Ground-space overlaps and the gap of a qutrit chain with a matrix-product ground state

On an infinite chain with the states |0⟩, |1⟩, |2⟩, Ω has amplitudes ⋯A(s₁)A(s₂)⋯, where
A(0) = [[1,−1], [1,−1]]
A(1) = [[2,1], [1,1]]
A(2) = [[1,1], [1,−2]]
In H = Σhᵢ, each h projects 2 adjacent sites on the kernel of their density matrix in Ω. Bound the bulk gap Δ.

All bounds are rounded outwards (lower ones down, upper ones up). Percentages come from the printed bounds.

The entries of A(s₁)A(s₂) give the 2-site states that occur in Ω:
(1,1): |01⟩ + 3|10⟩ + 5|11⟩ + 3|12⟩ + 2|20⟩ + 3|21⟩ + 2|22⟩
(1,2): 3|02⟩ − 3|10⟩ + 3|11⟩ − 2|20⟩ + 2|21⟩ − |22⟩
(2,1): |01⟩ + 2|10⟩ + 3|11⟩ + 2|12⟩ − |20⟩ − |22⟩
(2,2): 3|02⟩ − 2|10⟩ + 2|11⟩ − |12⟩ + |20⟩ − |21⟩ + 5|22⟩
They span 4 of 9 dimensions. Products of length 2 span all 2×2 matrices and 3 sites have exactly 4 zero-energy states. So on any longer stretch those differ only by their end indices, and Ω is the infinite chain's only one.

Lower bounds. Let εₘ be the least nonzero level of m consecutive terms with open ends. Terms more than 1 apart commute, so their products are ≥ 0, and ‖h‖ ≤ 1. Squaring the block and adding its translates, as Knabe did, then gives Δ ≥ (mεₘ − 1)/(m − 1), which no length below makes positive. A semidefinite program also finds a γ for which H² − γH splits into positive m-term pieces and positive distant products, so Δ ≥ γ.
m | largest matrix | εₘ ≥ | unknowns in the program | γ | seconds
2 | 26 | 0.1835 | 11 | fails (≈ −0.026) | 0.02
3 | 80 | 0.1396 | 254 | 0.0236 | 0.1
4 | 242 | 0.1070 | 2927 | 0.0313 | 8
5 | 728 | 0.0855 | – | not run | 0.5

The transfer map E(X) = ΣA(s)XA(s)ᵀ is [[6,2,2,3], [4,−1,1,0], [4,1,−1,0], [3,−2,−2,6]] on X₁₁,X₁₂,X₂₁,X₂₂. From (x + 2)(x − 9)(x² − 3x − 16) = 0 its top eigenvalue is λ = 9, with left eigenvector L = diag(1, 1) and right R = [[27,12], [12,11]]. The next in modulus is 5.77, so the correlation length is 2.25.

Inner products of n-site ground states are entries of Eⁿ:
E²: [[61,6,6,36], [24,10,6,12], [24,6,10,12], [20,−6,−6,45]]
E³: [[522,50,50,399], [244,20,28,144], [244,28,20,144], [207,−50,−50,330]]
E⁴: [[4729,246,246,3960], [2088,208,192,1596], [2088,192,208,1596], [1832,−246,−246,2601]]
E⁵: [[42222,1538,1538,37947], [18916,968,1000,15840], [18916,1000,968,15840], [16827,−1538,−1538,21102]]
They fix δ = ‖G_XY G_YZ − G_XYZ‖, where G projects on the zero-energy states of adjacent stretches X, Y, Z. Following Fannes, Nachtergaele and Werner, cover the chain by blocks XY of m terms, s = |X| = |Z| sites apart. Each is at least εₘ(1 − G), and those projectors add up to an operator with gap at least 1 − 2δ. Averaging over the s placements gives Δ ≥ (s/m)εₘ(1 − 2δ):
2+1+2 sites: δ ≤ 0.834, no bound
2+2+2 sites: δ ≤ 0.529, no bound
3+2+3 sites: δ ≤ 0.562, no bound
3+3+3 sites: δ ≤ 0.412, Δ ≥ (3/5)·0.0855·0.176 ≥ 0.00902
Nachtergaele's martingale method instead sorts an excitation by the leftmost site Z at which it leaves the ground space. If YZ has n sites and m terms, X is infinite and δ√n < 1, then Δ ≥ εₘ(1 − δ√n)²/m:
∞+2+1 sites: δ ≤ 0.406, δ√3 ≤ 0.704, Δ ≥ 0.1835·0.296²/2 ≥ 0.00803
∞+3+1 sites: δ ≤ 0.283, δ√4 ≤ 0.566, Δ ≥ 0.1396·0.434²/3 ≥ 0.00876
∞+4+1 sites: δ ≤ 0.194, δ√5 ≤ 0.434, Δ ≥ 0.1070·0.566²/4 ≥ 0.00856
∞+5+1 sites: δ ≤ 0.132, δ√6 ≤ 0.324, Δ ≥ 0.0855·0.676²/5 ≥ 0.00781

One site has density matrix [[28,47,29], [47,229,94], [29,94,85]]/342. A single mode Σₓe^(ikx)(Oₓ − ⟨O⟩)Ω is orthogonal to Ω, so Δ is at most its energy f/S, where f and S are the Fourier sums over all x of ⟨O₀†HOₓ⟩ and of the connected Cₓ = ⟨O₀†Oₓ⟩. Cₓ and S come from unrounded values:
O | ⟨O⟩ | C₀, C₁, C₂ | f | k | S | Δ ≤
|0⟩⟨0| | 14/171 | 0.0752, −0.00670, 0.00340 | 0.08894 − 0.001960 cos k | π | 0.09690 | 0.939
|0⟩⟨1| | 47/342 | 0.651, 0.00548, 0.00259 | 0.850 + 0.121 cos k | π | 0.644 | 1.14
|0⟩⟨2| | 29/342 | 0.241, −0.00622, 0.00216 | 0.348 + 0.0399 cos k | π | 0.260 | 1.19
|1⟩⟨0| | 47/342 | 0.0630, 0.00548, 0.00259 | 0.05943 + 0.01071 cos k | 0 | 0.08646 | 0.812
|1⟩⟨1| | 229/342 | 0.221, 0.0601, 0.0175 | 0.210 + 0.0801 cos k | 0 | 0.467 | 0.622
|1⟩⟨2| | 47/171 | 0.173, 220/9747, 0.0291 | 0.1689 − 0.009390 cos k | 0 | 0.3666 | 0.436
|2⟩⟨0| | 29/342 | 0.0747, −0.00622, 0.00216 | 0.0796 − 0.00118 cos k | π | 0.0932 | 0.867
|2⟩⟨1| | 47/171 | 0.594, 220/9747, 0.0291 | 0.5803 + 0.03495 cos k | 0 | 0.7877 | 0.782
|2⟩⟨2| | 85/342 | 0.187, 0.0204, 0.0137 | 0.1732 + 0.01480 cos k | 0 | 0.3031 | 0.621
Optimizing a plane wave of one tensor that replaces the A's on 1, 2, 3, 4, 5 sites (8, 24, 72, 216, 648 parameters, 2 s) gives Δ ≤ 0.0596, 0.0578, 0.0569, 0.0563, 0.0560 at k = 0.

So 0.0313 ≤ Δ ≤ 0.0560, a width of 44% of the upper bound. Overlapping blocks reach 16% of the upper bound, and the martingale method 16%.